Sharing out the kinetic energy in H₇⁶⁺ as a piece of the body-centred cubic lattice

Nuclei 1–7, each of charge 1, are fixed at (0,0,1), (1,1,0), (1,1,2), (2,2,1), (3,3,0), (3,3,2) and (4,4,1), in units of 1/√3. An electron in ℝ³, at distances r₁, …, r₇ from them, has H = −½Δ − 1/r₁ − … − 1/r₇ in atomic units. How well do fragments of fewer than 7 nuclei bound its ground energy E from below?

Bounds are rounded outwards (lower ones down, upper ones up). Gaps, and the percentages of them closed, come from the printed bounds.

The point group D₂h makes the sites within {1,7} and {2,3,5,6} equivalent. The distances are
site | to 1 | to 2 | to 3 | to 4 | to 5 | to 6 | to 7
1 | 0 | 1 | 1 | 1.63 | 2.52 | 2.52 | 3.27
2 | 1 | 0 | 1.15 | 1 | 1.63 | 2 | 2.52
4 | 1.63 | 1 | 1 | 0 | 1 | 1 | 1.63

If H is an average of Hamiltonians with charges on fewer sites, E is at least the average of their ground energies, since H's ground state is a trial state for each of these fragments. If each fragment's weight is shared among its images under D₂h, it's enough to match the total charges 2 on {1,7}, 4 on {2,3,5,6} and 1 on {4}. Single atoms do best with charge 7 each and the weights 2/7, 4/7 and 1/7, which gives E ≥ −24.5. For more sites, a search with linear programs picks weights, and charges in steps of 0.5. Beyond pairs it skips some sets of sites, favouring the most spread out. Pairs are certified in spheroidal coordinates, larger fragments by Birman–Schwinger.

With nearest-neighbour pairs:
−½Δ − 3/r₁ − 4/r₂ (sites 1 apart) ≥ −11.16, weight 2/3
−½Δ − 4/r₂ − 3/r₄ (sites 1 apart) ≥ −11.16, weight 1/3
The charges add up: (2/3)(3) = 2 on {1,7}; (2/3)(4) + (1/3)(4) = 4 on {2,3,5,6}; (1/3)(3) = 1 on {4}. So E ≥ −(2/3)(11.16) − (1/3)(11.16) ≥ −11.16.

With all pairs:
−½Δ − 3.5/r₁ − 3.5/r₄ (sites 1.63 apart) ≥ −8.45, weight 2/7
−½Δ − 3.5/r₁ − 3.5/r₅ (sites 2.52 apart) ≥ −7.54, weight 2/7
−½Δ − 3.5/r₂ − 3.5/r₆ (sites 2 apart) ≥ −7.95, weight 3/7
The charges add up: (2/7)(3.5) + (2/7)(3.5) = 2 on {1,7}; (2/7)(3.5) + (3/7)(7) = 4 on {2,3,5,6}; (2/7)(3.5) = 1 on {4}. So E ≥ −(2/7)(8.45) − (2/7)(7.54) − (3/7)(7.95) ≥ −7.98.

With triples:
−½Δ − 2.5/r₁ − 2.5/r₄ − 2.5/r₇ (sites 1.63, 3.27, 1.63 apart) ≥ −6.29, weight 2/5
−½Δ − 2/r₂ − 2/r₃ − 2.5/r₅ (sites 1.15, 1.63, 2 apart) ≥ −5.77, weight 8/15
−½Δ − 2.5/r₂ − 2.5/r₃ − 3/r₅ ≥ −7.70, weight 1/15
The charges add up: (2/5)(5) = 2 on {1,7}; (8/15)(6.5) + (1/15)(8) = 4 on {2,3,5,6}; (2/5)(2.5) = 1 on {4}. So E ≥ −(2/5)(6.29) − (8/15)(5.77) − (1/15)(7.70) ≥ −6.11.

With quadruples:
−½Δ − 2/r₁ − 1/r₂ − 2/r₄ − 2.5/r₇ (sites 1, 1.63, 3.27, 1, 2.52, 1.63 apart) ≥ −5.95, weight 1/24
−½Δ − 1.5/r₁ − 2/r₂ − 2/r₅ − 2/r₆ (sites 1, 2.52, 2.52, 1.63, 2, 1.15 apart) ≥ −6.09, weight 5/12
−½Δ − 2/r₁ − 1.5/r₄ − 1/r₅ − 1.5/r₆ (sites 1.63, 2.52, 2.52, 1, 1, 1.15 apart) ≥ −4.87, weight 1/3
−½Δ − 2.5/r₁ − 2/r₄ − 1.5/r₅ − 1.5/r₆ ≥ −6.64, weight 5/24
The charges add up: (1/24)(4.5) + (5/12)(1.5) + (1/3)(2) + (5/24)(2.5) = 2 on {1,7}; (1/24)(1) + (5/12)(6) + (1/3)(2.5) + (5/24)(3) = 4 on {2,3,5,6}; (1/24)(2) + (1/3)(1.5) + (5/24)(2) = 1 on {4}. So E ≥ −(1/24)(5.95) − (5/12)(6.09) − (1/3)(4.87) − (5/24)(6.64) ≥ −5.80.

All 7 nuclei together, with 15 Sturmian shells each, give −5.3833 ≤ E ≤ −5.3807 in 2.6 s. Gaps are measured from −5.3807.
fragments | site sets tried | lower | gap/(−E) | previous gap closed | added time
atoms | 3 | −24.5 | 355% | – | –
nearest-neighbour pairs | 2 | −11.16 | 107% | 70% | 0.3 s
all pairs | 8 | −7.98 | 48% | 55% | 0.5 s
triples | 7 | −6.11 | 14% | 72% | 12 s
quadruples | 6 | −5.80 | 7.8% | 43% | 23 s

By weight, the chosen pairs are 2.04 apart, against 1.63 over all 21 pairs. Searching again without one pair and its equivalents takes −7.98 to −8.41 for {1,4}, −8.19 for {2,6} and −7.99 for {1,5}. The pair bound lets each fragment choose its own state, with these uncertified moments:
state | ⟨−½Δ⟩ | ⟨1/r⟩ at 1,7 | ⟨1/r⟩ at 2,3,5,6 | ⟨1/r⟩ at 4
{1,4}, charges 3.5, 3.5 | 5.55 | 2.00 | – | 2.00
{1,5}, charges 3.5, 3.5 | 6.03 | 1.94 | 1.94 | –
{2,6}, charges 3.5, 3.5 | 5.82 | – | 1.97 | –
all 7 | 1.4 | 0.674 | 0.985 | 1.48
On average they pay 5.80 of kinetic energy for 13.8 of attraction, where the real state pays 1.4 for 6.8.

The nuclei repel by at least 15.07, so the −11.16 from nearest-neighbour pairs, unlike the atoms' bound, puts this geometry above −0.5, the energy of hydrogen and 6 distant bare nuclei.